A quantum dot with 2 nuclei, in a field

An electron spin 1/2 has H = 600 Sᶻ + Σ A S·I (model values, MHz) with 1 × ²⁷Al (I = 5/2, A = 60) and 1 × ⁷¹Ga (I = 3/2, A = 6). Bound the lowest energy E at M = Sᶻ + Σ Iᶻ = −1/2 and 3/2.

Bounds are rounded outwards (lower ones down, upper ones up), and the pieces' minima and the coefficients in Hψ/ψ are rounded down. Gains and percentages come from the printed bounds.

A star of bonds has no sign problem, so by Perron–Frobenius each group's total spin K is maximal in the lowest state, K = (5/2, 3/2). Give each a piece A S·K + βSᶻ − μm, with m = Sᶻ + Kᶻ. These sum to H − μM if Σβ = 600 + μ, and then E ≥ μM + the sum of their minima. Their lower Breit–Rabi levels are −A/4 − μm − ½√(A²(K+½)² + 2Aβm + β²), or AK/2 ± β/2 − μm in the stretched states m = ±(K+½). With μ = 0, β = (554, 46) gives E ≥ −358.612 − 28.015 = −386.627 at every M.

Barta's bound is E ≥ min Hψ/ψ for any ψ > 0, with the off-diagonal elements made negative. View a group as 2K qubits with n up, and take ψ = Π zⁿ. To the diagonal energy, flip-flops add −Σ|A|z(2K − n)/2 with the electron up, and −Σ|A|n/(2z) with it down.

M = −1/2. The basis state Sᶻ = −1/2, Kᶻ = (3/2, −3/2) gives E ≤ −(600 + 60×3/2 − 6×3/2)/2 = −340.5. With μ = −27 the minima are:
  A = 60, β = 589.9, at m = 1: −15 + 27 − ½√(180² + 70788 + 589.9²) ≥ −323.846
  A = 6, β = −16.9, at m = −1: −1.5 − 27 − ½√(12² + 202.8 + 16.9²) ≥ −41.074
So E ≥ −323.846 − 41.074 + 13.5 = −351.42. With z = (4, 1), Hψ/ψ is at least:
  electron up, Σn = 3: −388.5 + 150n₁ + 6n₂, least at (0, 3): −370.5
  electron down, Σn = 4: −220.5 − 37.5n₁ − 6n₂, least at (4, 0): −370.5
So E ≥ −370.5 by Barta. Diagonalizing 8 states certifies [−351.3956, −351.3955], with ⟨Kᶻ⟩ ≈ (1.48, −1.50).

M = 3/2. The basis state Sᶻ = −1/2, Kᶻ = (5/2, −1/2) gives E ≤ −(600 + 60×5/2 − 6×1/2)/2 = −373.5. With μ = −3.1 the minima are:
  A = 60, β = 539, at m = 2: −15 + 6.2 − ½√(180² + 129360 + 539²) ≥ −345.060
  A = 6, β = 57.9, at m = 0: −1.5 − ½√(12² + 57.9²) ≥ −31.066
So E ≥ −345.060 − 31.066 − 4.65 = −380.776. With z = (7.59, 84.9), Hψ/ψ is at least:
  electron up, Σn = 5: −1682.1 + 257.7n₁ + 257.7n₂, least at (5, 0): −393.6
  electron down, Σn = 6: −220.5 − 33.953n₁ − 3.036n₂, least at (5, 1): −393.301
So E ≥ −393.6 by Barta. Diagonalizing 7 states certifies [−379.7713, −379.7712], with ⟨Kᶻ⟩ ≈ (2.49, −0.50).

Each bound's distance from the upper end of E's enclosure, relative to that end's gain below the basis state. The last two bounds optimize a log ψ that is quadratic in the n's:
M | gain | pieces | Barta | quadratic, lower | quadratic, upper
−1/2 | 10.8955 | 0.22% | 175% | −351.3956 (<0.01%) | −351.3955 (<0.01%)
3/2 | 6.2712 | 16% | 221% | −379.95 (2.9%) | −379.7712 (<0.01%)